Saturation field of competing exchange on the pendant-spin Union Jack lattice, J = (0.5, −1, 1, 0.5)

Spins 1/2 sit on the infinite Union Jack lattice with one extra site hanging from every site. Its 2D cell has four sites (A, B, C, D), and A(1,0) is A shifted by (1,0) cells. Each cell's eight bonds form four symmetry classes:
class 1, J₁ = 0.5: A–A(1,0), A–A(0,1) (making a connected net)
class 2, J₂ = −1: A–B, A–B(1,0), A–B(0,−1), A–B(1,−1) (making a connected net)
class 3, J₃ = 1: A–C (to the pendant sites, making dimers)
class 4, J₄ = 0.5: B–D (to the pendant sites, making dimers)
H = Σ J Sᵢ·Sⱼ − h Σ Sᶻᵢ counts each bond once, with ħ = 1. Bound h*, the least h at which the fully polarized state is a ground state.

Bounds are rounded outwards (lower ones down, upper ones up), and a tiny safety margin can shift even round values. Gaps come from the printed bounds.

Let p₁, p₂, p₃, p₄ average the singlet projector Π = 1/4 − S·S by class, and n average ν = 1/2 − Sᶻ. A cell's energy exceeds the polarized state's by −p₁ + 4p₂ − p₃ − 0.5 p₄ + 4hn. Since 0 ≤ Πᵢⱼ ≤ νᵢ + νⱼ, and the antiferromagnetic couplings sum to 3 at A, 0.5 at B, 1 at C and 0.5 at D, h* ≤ 3.

Give a magnon, or one flipped spin, the amplitudes u = −1, 0, 1, 0 on A, B, C, D, changing sign with each step along the first or second axis. A bond's Π is then (Δu)²/2, and by class Σ(Δu)² is 2 × 2² = 8, 4 × 1² = 4, 4 and 0. So h* ≥ (0.5 × 8 − 4 + 4)/(2 × 2) = 1.

A search for compact bound states of two, three or four magnons found none that beats one magnon.

Spread the coefficients of −p₁ + 4p₂ − p₃ − 0.5 p₄ + 4hn over a cluster to make an operator W, perhaps with added terms whose weights cancel over equivalent places. If W ≥ 0, then summing its symmetry copies shows that no state lies below the polarized one, so h* ≤ h. Here is one of 6 clusters tried with tuned weights, the best trade-off of bound and simplicity in its size range:
I, a triangle with three of its 14 neighbours: A, B, A(0,1), D, C, C(0,1)
The table has the best h at which a search by Newton's method certified each, to 0.001, with the number of free weights in brackets.
cluster | sites | equal weights | tuned weights | added pair terms | added three-site terms | gap relative to 1.000 | seconds
I | 6 | 1.001 | none free | none free | none free | 0.10% | 0.2

At h = 1.01, number the sites of I from 1 to 6 and share out these weights evenly:
Π, class 1, total −1: −1 over 1–3
Π, class 2, total 4: 4 over 1–2, 2–3
Π, class 3, total −1: −1 over 1–5, 3–6
Π, class 4, total −0.5: −0.5 over 2–4
ν, A sites, total 1.01: 1.01 over 1, 3
ν, B sites, total 1.01: 1.01 over 2
ν, C sites, total 1.01: 1.01 over 5, 6
ν, D sites, total 1.01: 1.01 over 4
With 1 to 6 flipped spins, W's lowest levels are 0.0050, 0.15, 0.70, 1.6, 2.7, 4.0. Interval Cholesky factorization proves W ≥ 0.0049 outside the polarized state, where it vanishes, so h* ≤ 1.01. The table's 1.001 comes from a separate certificate at that h, with equal weights.

The best upper bound is the table's entry for I with equal weights, whose certificate isn't printed. So 1.000 ≤ h* ≤ 1.001. The two sides are only 0.001 apart.